Relaxation rate of a facilitated spin chain

In equilibrium the sites of an infinite chain independently hold 0 or 1, with probabilities 1/5 and 4/5. Site i is redrawn at rate 1 if at least one of the sets {i − 1, i + 1} and {i + 1, i + 2} holds only 1's, and is frozen otherwise. Bound the generator's gap Δ.

All bounds are rounded outwards (lower ones down, upper ones up). The percentage width comes from the printed bounds, as does the percentage after “at least”, which is rounded down.

Minus the generator is H = Σhᵢ, where hᵢ = g(1 − average over site i), and the rate g depends on the context, which is written with a dot for that site. A site with 11 on its right is always mobile, so that string can spread to free any site, and only constants are invariant.

On 2 free sites (in parentheses) between fixed ones, the nonzero blocks of H are
0(00,01,10,11)11 (and 1 more with this spectrum): [[4,−4,0,0], [−1,5,0,−4], [0,0,4,−4], [0,−1,−1,2]]/5, characteristic polynomial x(x − 1)(5x² − 10x + 4), eigenvalues 0, (5 − √5)/5, 1, (5 + √5)/5
0(01,10,11)10 (and 1 more with this spectrum): [[4,0,−4], [0,4,−4], [−1,−1,2]]/5, eigenvalues 0, 4/5, 6/5
1(01,11)00 (and 1 more with this spectrum): [[4,−4], [−1,1]]/5, eigenvalues 0, 1

On 3 free sites, the slowest blocks of H are
0(000,001,010,011,100,101,110,111)11: [[4,−4,0,0,0,0,0,0], [−1,5,0,−4,0,0,0,0], [0,0,4,−4,0,0,0,0], [0,−1,−1,6,0,0,0,−4], [0,0,0,0,4,−4,0,0], [0,0,0,0,−1,5,0,−4], [0,0,0,0,0,0,4,−4], [0,0,0,−1,0,−1,−1,3]]/5, characteristic polynomial x(x − 1)(5x² − 10x + 4)(125x⁴ − 500x³ + 675x² − 360x + 64), eigenvalues 0, 0.376, (5 − √5)/5, 0.641, 1, …
1(000,001,010,011,100,101,110,111)11: [[4,−4,0,0,0,0,0,0], [−1,5,0,−4,0,0,0,0], [0,0,8,−4,0,0,−4,0], [0,−1,−1,6,0,0,0,−4], [0,0,0,0,4,−4,0,0], [0,0,0,0,−1,5,0,−4], [0,0,−1,0,0,0,5,−4], [0,0,0,−1,0,−1,−1,3]]/5, characteristic polynomial x(x − 1)²(5x² − 10x + 4)(25x³ − 100x² + 115x − 32), eigenvalues 0, 0.409, (5 − √5)/5, 1 (×2), (5 + √5)/5, …

A short certificate, checked exactly, is M = 0.1{h₁,h₂} + 0.28{h₂,h₃} + 0.4{h₃,h₄} + 0.22{h₄,h₅} + 0.32{h₁,h₃} + 0.55{h₂,h₄} + 0.13{h₃,h₅} + 0.4{h₁,h₄} + 0.6{h₂,h₅} + {h₁,h₅} + ΣᵢΣ_P aᵢ(P) Pᵢ ≥ 0, where h = ΣP, with one projector P for each context:
context | a₁, a₂, a₃, a₄, a₅ | 1 − Σa
0·11 | 0.1, 0.22, 0.25, 0.25, 0.1 | 0.08
1·10 | 0.1, 0.2, 0.25, 0.3, 0.07 | 0.08
1·11 | 0.05, 0.12, 0.35, 0.37, 0.03 | 0.08
The anticommutators have total weight 1 at each distance up to 4, as in H², and farther terms commute and have products ≥ 0. So the translates of M add up to at most H² − 0.08H, and Δ ≥ 0.08.

Upper bounds. A test function Σₓe^(ikx)uₓ gives Δ ≤ f/S, its Dirichlet form over its variance, per site. Below, [w] is 1 where the string w occurs and 0 elsewhere. For u = [000000] at k = 0, f sums probability × rate × |change|² over one direction of each move that contributes: 00000(1→0)11 64/390625 × 1/5 × 1. S is the Fourier sum of the covariances at all distances, and both come from unrounded values. The best few distinct bounds from each length of string, with k the best multiple of π/2 or π/3 for each u:
u | mean | covariance at distance 0, 1, … | k | S | f | Δ ≤
[0] | 1/5 | 4/25 | 0 | 4/25 | 384/3125 | 96/125
[00] | 1/25 | 24/625, 4/625 | 0 | 32/625 | 64/3125 | 2/5
[10] | 4/25 | 84/625, −16/625 | π | 116/625 | 64/625 | 16/29
[000] | 1/125 | 124/15625, 24/15625, 4/15625 | 0 | 36/3125 | 64/15625 | 16/45
[100] | 4/125 | 484/15625, −16/15625, −16/15625 | π/2 | 516/15625 | 256/15625 | 64/129
[0000] | 1/625 | 0.00160, 0.000317, 24/390625, 4/390625 | 0 | 928/390625 | 64/78125 | 10/29
[00000] | 1/3125 | 0.000320, 0.0000639, 0.0000127, 2.46×10⁻⁶, … | 0 | 0.000479 | 64/390625 | 0.343
[000000] | 1/15625 | 0.0000640, 0.0000128, 2.56×10⁻⁶, 5.08×10⁻⁷, … | 0 | 23424/244140625 | 64/1953125 | 125/366
Optimizing u on 2, 3, 7, 9 sites (2, 4, 64, 256 parameters, 0.3 s) gives Δ ≤ 0.393, 0.311, 0.198, 0.182 at k = 0.

Lower bounds. Let εₘ be the least nonzero level of m consecutive terms with the worst fixed boundary. Terms more than 2 apart commute, so their products are ≥ 0, and ‖h‖ ≤ 1. Squaring the block and adding its translates, as Knabe did, then gives Δ ≥ (mεₘ − 2²)/(m − 2), which no length below makes positive. More flexibly, a semidefinite program makes Σᵢⱼhᵢhⱼ/(m − |i − j|) − γΣhᵢ/m + Y⊗1 − 1⊗Y ≥ 0 on the block, where Y acts on the excited states of m − 1 terms, within each class of strings that they connect. Over all translates Y cancels and only distant products are missing, so H² ≥ γH and Δ ≥ γ.
m | largest matrix | εₘ ≥ | that boundary | unknowns in Y | γ | seconds
3 | 8 | 0.3756 | 0…11 | 20 | 0.0133 | 0.04
4 | 16 | 0.2930 | 0…11 | 100 | 0.125 | 0.07
5 | 32 | 0.2485 | 0…11 | 447 | 0.138 | 0.2
6 | 64 | 0.2228 | 0…11 | 1891 | 0.142 | 2
7 | 128 | 0.2062 | 0…11 | 7783 | 0.144 | 66
8 | 256 | 0.1946 | 0…11 | – | not run | 0.1

What mattered at m = 6. Each version of that inequality is limited by a worst block state (uncertified), whose products at distance 0, 1, … add up to about the best γ, in units of its energy. With Y = 0 it has 12, 22, 26, 21, 12, 7% of its energy on successive terms, whereas Y forces equal shares.
version | % of its energy in the leading contexts | products by distance | γ
Y = 0 | 0·11: 78, 1·11: 20, 1·10: 2 | 1.000, −0.562, −0.481, 0.038, 0.002, 0.0002 | none
no products beyond distance 2 | 0·11: 72, 1·11: 24, 1·10: 4 | 1.0000, −0.5654, −0.3695 | 0.0650
full | 0·11: 78, 1·11: 19, 1·10: 3 | 1.000, −0.555, −0.338, 0.032, 0.003, 0.001 | 0.142

So 0.144 ≤ Δ ≤ 0.182, a width of 21% of the upper bound. The level ε₈ exceeds Δ by at least 6.9%.